Completing the square for H₄³⁺ as a disphenoid

Nuclei 1,2 (charge 1) are at height z = 1.2, 1 from the z axis, at azimuths 0° and 180°; nuclei 3,4 (charge 1) are at height z = −1.2, 1 from the z axis, at azimuths 90° and 270°. They are held fixed. An electron in ℝ³, at distances r₁, …, r₄ from them, has H = −½Δ − 1/r₁ − 1/r₂ − 1/r₃ − 1/r₄ in atomic units. We bound its ground energy E from below by an inequality that holds point by point.

Bounds are rounded outwards (lower ones down, upper ones up), and the proved floor on W also leaves a small margin. Gaps, and the percentages of them closed, come from the printed numbers.

For any real vector field F, ‖∇ψ + Fψ‖² ≥ 0 shows that E is at least the infimum of W = V + ½div F − ½|F|², V being H's potential. With unit vectors uᵢ pointing away from the nuclei, div uᵢ = 2/rᵢ. So F = u₁ + u₂ + u₃ + u₄ cancels V exactly, but reaches |F| = 4 far away and proves only E ≥ −8.

The point group D₂d makes all 4 sites equivalent. The distances are
site | to 1 | to 2 | to 3 | to 4
1 | 0 | 2 | 2.79 | 2.79

Keep those cusps but let F = Σ fᵢuᵢ weaken with tᵢ = rᵢ/(rᵢ + 2). Then V + ½div F = Σ [(fᵢ − Zᵢ)/rᵢ + ½uᵢ·∇fᵢ], Zᵢ being the charges. Tuning the coefficients, and then searching among round ones nearby, gives
f₁ = 1 − 1.7t₁ − 1.9t₁² + 1.3t₁t₂ + 0.9t₁(t₃+t₄),
and the others by symmetry. Far away every t is 1, so Σ fᵢ = 4×0.5 = 2 and W = −2. At some nearer points, in floating point, with W from the two rounded columns before it:
point | all tᵢ | all fᵢ | V + ½div F | ½F² | W
centroid | 0.44 0.44 0.44 0.44 | 0.49 0.49 0.49 0.49 | −2.065 | 0.000 | −2.065
midway 1–2 | 0.33 0.33 0.57 0.57 | 0.71 0.71 0.19 0.19 | −1.836 | 0.059 | −1.895
midway 1–3 | 0.41 0.50 0.41 0.50 | 0.58 0.35 0.58 0.35 | −1.887 | 0.128 | −2.015
2 beyond 1, seen from the centroid | 0.50 0.64 0.70 0.70 | 0.72 0.35 0.24 0.24 | −0.669 | 1.119 | −1.788
At a nucleus W stays finite, but can depend on the direction of approach: −1.92 ± 0.11 at 1. The lowest value that a search finds is −2.0664, at the distances 1.4, 1.4, 2.8, 2.0 from the nuclei. Points prove nothing between them, so interval arithmetic covers space, up to symmetry, with about 40000 boxes, and proves W ≥ −2.068 in all of them and beyond. Hence E ≥ −2.068.

W is concave in the coefficients, so tuning them is a convex problem. The proved floors below come from unrounded coefficients, tuned with a penalty on their size and a margin far away to spare boxes; the last column is the optimum without those, on sample points and uncertified. If ten million boxes give no proof, the penalty is raised, and the table counts only the last try. Gaps are measured from the top of −1.9909 ≤ E ≤ −1.9898, which 19 Sturmian shells give in 2.5 s.
terms in fᵢ | coefficients | E ≥ | gap/(−E) | boxes | time | optimum
tᵢ | 1 | −3.34 | 68% | 1000 | 0.4 s | −3.32
up to tᵢ² | 2 | −3.22 | 62% | 2000 | 0.2 s | −3.18
up to tᵢ⁴ | 4 | −2.27 | 14% | 40000 | 0.4 s | −2.26
up to tᵢ², tᵢtⱼ | 4 | −2.068 | 3.9% | 40000 | 0.7 s | −2.062
up to tᵢ³, tᵢtⱼ | 5 | −2.059 | 3.5% | 50000 | 0.7 s | −2.054
up to tᵢ⁴, tᵢtⱼ, tᵢ²tⱼ, tᵢtⱼ² | 10 | −2.035 | 2.3% | 200000 | 1.2 s | −2.034
Row 4's own tuning proved only −2.069, so it shows the floor of an earlier field in its family.

From the optimum −3.18, two more powers of tᵢ close 77% of the gap, and the products tᵢtⱼ instead close 94%. In the second row, 91% of the optimum's Lagrange multipliers sit within 0.1 of {1–4}, where W swings over −2.43 ± 0.75 with the direction. With the products that swing is ± 0.08. Leaving out one product and its symmetric partners lowers the optimum −2.062 to −2.516 for t₁t₃ (2.79 apart) and −2.391 for t₁t₂ (2 apart).